Rydberg blockade on a 20-site patch of the Lieb lattice, at detuning Δ = 4

20 atoms sit on a square grid of spacing 1 (dots are empty):
  1  2  3  4
  .  5  .  .
  6  7  8  9
  . 10  . 11
 12 13 14 15
  . 16  .  .
 17 18 19 20
A radius of 1.6 blockades 34 pairs. No such pair may be doubly excited. In units of half the Rabi frequency, H = −Σ σˣᵢ − Δk on the allowed configurations, where k counts excited atoms and Δ = 4. Bound the lowest energy E₀.

Bounds, including those on Hψ/ψ, ⟨k⟩ and the cliques' levels, are rounded outwards (lower ones down, upper ones up). Widths come from the printed bounds.

Keeping the blockade only inside the cliques {1,2,5}, {3,4}, {6,7,10}, {8,9,11}, {12,13}, {14,15}, {16,17,18}, {19,20} enlarges the space, which can only lower the energy. Each clique is then a superatom whose drive grows as √size, with lowest level −(4 + √(16 + 4×3))/2 > −4.646 and −(4 + √(16 + 4×2))/2 > −4.45, so E₀ ≥ −4×4.646 − 4×4.45 = −36.384.

Off-diagonal elements are ≤ 0, so E₀ ≥ min Hψ/ψ for any ψ > 0 (Barta). The N(k) configurations with k excitations leave at most F(k) atoms free to be excited. Take ψ = 1.67ᵏ. Then Hψ/ψ (last column) is lowest for an excited set that leaves the most free:
k | N | such a set | its free atoms | F | −k/1.67 − 4k − 1.67F ≥
0 | 1 | {} | {1…20} | 20 | −33.4
1 | 20 | {4} | {1,2,5…20} | 18 | −34.66
2 | 156 | {4,20} | {1,2,5…18} | 16 | −35.92
3 | 619 | {1,3,20} | {6…18} | 13 | −35.51
4 | 1373 | {4,9,15,20} | {1,2,5,6,7,10,12,13,16,17,18} | 11 | −36.77
5 | 1759 | {1,3,9,15,20} | {6,7,10,12,13,16,17,18} | 8 | −36.36
6 | 1289 | {1,3,6,8,15,20} | {12,13,16,17,18} | 5 | −35.95
7 | 502 | {1,3,6,8,12,14,17} | {19,20} | 2 | −35.54
8 | 81 | {1,3,6,8,12,14,17,19} | {} | 0 | −36.8
So this ψ gives E₀ ≥ −36.80. From above, ψ = 3.2ᵏ weights the rows by N×10.24ᵏ, mostly k = 5 (1.1%), k = 6 (8.5%), k = 7 (34.0%) and k = 8 (56.2%). The unrounded weights give ⟨k⟩ ≥ 7.451, so E₀ ≤ −(4 + 2/3.2)⟨k⟩ ≤ −34.46.

Now let ψ be any function of k. Barta gives E₀ ≥ −36.09 if every ratio r(k) = ψ(k+1)/ψ(k) has F(k)r(k) ≤ 36.09 − 4k − k/r(k−1). Rounding each down:
  r(0) = 36.09/20 → 1.804
  r(1) = (36.09 − 4 − 1/1.804)/18 → 1.751
  r(2) = (36.09 − 8 − 2/1.751)/16 → 1.684
  r(3) = (36.09 − 12 − 3/1.684)/13 → 1.716
  r(4) = (36.09 − 16 − 4/1.716)/11 → 1.614
  r(5) = (36.09 − 20 − 5/1.614)/8 → 1.624
  r(6) = (36.09 − 24 − 6/1.624)/5 → 1.679
  r(7) = (36.09 − 28 − 7/1.679)/2 → 1.96
and finally 36.09 − 32 − 8/1.96 ≈ 0.0084 ≥ 0. This is a tridiagonal eigenproblem with squared off-diagonals (k+1)F(k) = 20, 36, 48, 52, 55, 48, 35, 16. Rayleigh's upper bound replaces F(k) by its mean (k+1)N(k+1)/N(k), giving 20, 2²×156/20 ≈ 31.2, 3²×619/156 ≈ 35.7, 4²×1373/619 ≈ 35.5, 5²×1759/1373 ≈ 32.0, 6²×1289/1759 ≈ 26.4, 7²×502/1289 ≈ 19.1, 8²×81/502 ≈ 10.3.

Or each excited atom brings its own factor:
atoms | neighbours | factor | true occupation ≈
4, 20 | 4: {3} | 2.25 | 0.69
1, 17 | 1: {2,5} | 2.08 | 0.69
9, 15 | 9: {8,11} | 2.2 | 0.69
2, 18 | 2: {1,3,5} | 2.04 | 0.23
3, 19 | 3: {2,4,5} | 2.2 | 0.23
6, 12 | 6: {5,7,10} | 2.07 | 0.69
7, 13 | 7: {5,6,8,10} | 2.04 | 0.23
11 | 11: {8,9,14,15} | 0.2 | 0.0003
8, 14 | 8: {5,7,9,10,11} | 2.16 | 0.23
5, 16 | 5: {1,2,3,6,7,8} | 0.5 | 0.0002
10 | 10: {6,7,8,12,13,14} | 0.5 | 0.0002
Of the 5800 configurations, none is worse than the first of these three:
  {4,5,10,11,16,20} excited, none free: −24 − 2/2.25 − 3/0.5 − 1/0.2 ≥ −35.889
  {11} excited, {1…7,10,12,13,16…20} free: −4 − 1/0.2 − 2×2.08 − 4×2.04 − 2×2.2 − 2×2.25 − 3×0.5 − 2×2.07 ≥ −35.860
  {4,11} excited, {1,2,5,6,7,10,12,13,16…20} free: −8 − 1/2.25 − 1/0.2 − 2×2.08 − 4×2.04 − 3×0.5 − 2×2.07 − 2.2 − 2.25 ≥ −35.855
So E₀ ≥ −35.889, against −36.80 with one factor.

Barta's and Rayleigh's bounds, each optimized separately, with parameters counted after symmetry and widths relative to the 3.1198 that driving provably gains below −32:
  ψ(k), from the two tridiagonal eigenvalues (8 parameters): [−36.0865, −34.4669], 52%
  a factor per excited atom (11 parameters, 0.1 s): [−35.7639, −35.0367], 23%
  × a function of k (18 parameters, 0.2 s): [−35.6861, −35.0371], 21%
  × a factor per free atom (26 parameters, 1 s): [−35.1776, −35.1155], 2.0%
  × pair factors at distance 2 in the blockade graph (49 parameters, 2 s): [−35.1661, −35.1156], 1.6%
  eigenvector (all 5800 configurations): [−35.1199, −35.1198]

Eigenvectors also give E₀ ≥ −33.2931 at Δ = 3.75 and −36.9629 at 4.25. By concavity in Δ, the ground state's ⟨k⟩ lies between 4(35.1198 − 33.2931) = 7.3068 and 4(36.9629 − 35.1198) = 7.3724. So a measurement finds one of the 81 maximum independent sets with probability ≥ ⟨k⟩ − 7 ≥ 0.3068 (numerically 0.50).